Ground state of 6 logarithmic charges on the real line beside 1 fixed charge

6 classical unit charges move on the real line, with the pair energy −ln|x − x′|. Each also has the energy U(x) = x²/2 − x − 3 ln|x|, from a displaced harmonic trap and a charge 3 fixed at 0. Find the lowest energy E₀, and how many charges lie on each side of 0.

Bounds, including the cost of any other n, are rounded outwards (lower ones down, upper ones up). Gaps come from the printed bounds.

With the order fixed, and the number n of charges left of 0, every term is convex, so the energy lies above its tangent plane and a stationary point is that sector's minimum. Following Stieltjes, let y = Π(x − x_i). The force on x_i from the other mobile charges is y″/(2y′), and must equal U′ = x − 1 − 3/x. So xy″ + (−2x² + 2x + 6)y′ vanishes at all 6 zeros of y, and is a multiple of y. The leading power fixes the factor as −12x + λ, with λ still free.

Moving −12xy to the left leaves a tridiagonal eigenvalue problem for λ:
1 ↦ 12x
x ↦ 10x² + 2x + 6
x² ↦ 8x³ + 4x² + 14x
x³ ↦ 6x⁴ + 6x³ + 24x²
x⁴ ↦ 4x⁵ + 8x⁴ + 36x³
x⁵ ↦ 2x⁶ + 10x⁵ + 50x⁴
x⁶ ↦ 12x⁶ + 66x⁵
The leading minors of λ minus this matrix, by the three-term recursion, are
λ
λ² − 2λ − 72
λ³ − 6λ² − 204λ + 288
λ⁴ − 12λ³ − 360λ² + 1896λ + 12096
λ⁵ − 20λ⁴ − 480λ³ + 6072λ² + 40992λ − 158976
λ⁶ − 30λ⁵ − 480λ⁴ + 13272λ³ + 52272λ² − 948096λ − 829440
λ⁷ − 42λ⁶ − 252λ⁵ + 21672λ⁴ − 43632λ³ − 2376864λ² + 5136768λ + 30938112

The last has 7 real roots. Each gives a y with a different n, as isolating its zeros in interval arithmetic shows, so every sector is covered. Σx and E use the unrounded zeros.
λ | Σx | zeros | n | E, at least
−18.795 | 15.397 | 0.875, 1.498, 2.146, 2.832, 3.582, 4.465 | 0 | −11.0317
−10.765 | 11.383 | −1.831, 1.133, 1.85, 2.582, 3.367, 4.28 | 1 | −14.5852
−2.815 | 7.407 | −2.239, −1.299, 1.466, 2.284, 3.122, 4.074 | 2 | −15.018344
5.311 | 3.345 | −2.543, −1.682, −0.956, 1.879, 2.817, 3.83 | 3 | −12.4687
13.821 | −0.911 | −2.8, −1.983, −1.311, −0.724, 2.387, 3.519 | 4 | −6.8937
22.837 | −5.418 | −3.031, −2.243, −1.6, −1.045, −0.563, 3.065 | 5 | 1.8744
32.407 | −10.203 | −3.245, −2.479, −1.857, −1.319, −0.852, −0.451 | 6 | 14.1332
Each sector attains its E, so −15.018344 ≤ E₀ ≤ −15.018343, with n = 2. Any other n costs at least 0.43 more. For n = 2, y ≈ x⁶ − 7.407x⁵ + 7.232x⁴ + 48.69x³ − 86.20x² − 58.12x + 123.9.

Cluster bounds, for comparison. Averaging over all subsets of m charges, E is 30/(m(m − 1)) times the mean energy of a subset in the weaker field tU, with t = (m − 1)/5. The same equation gives a subset's minimum. The last column is the gap per pair, relative to the unit coupling.
m | t | best positions | minimum | factor | lower bound | gap
2 | 1/5 | −1.754, 3.033 | −1.59701 | 15 | −23.956 | 60%
3 | 2/5 | −1.801, 1.879, 3.67 | −4.05885 | 5 | −20.295 | 35%
4 | 3/5 | −1.818, 1.47, 2.652, 3.972 | −7.09621 | 5/2 | −17.741 | 18%
5 | 4/5 | −1.826, 1.261, 2.151, 3.084, 4.155 | −10.61927 | 3/2 | −15.929 | 6.1%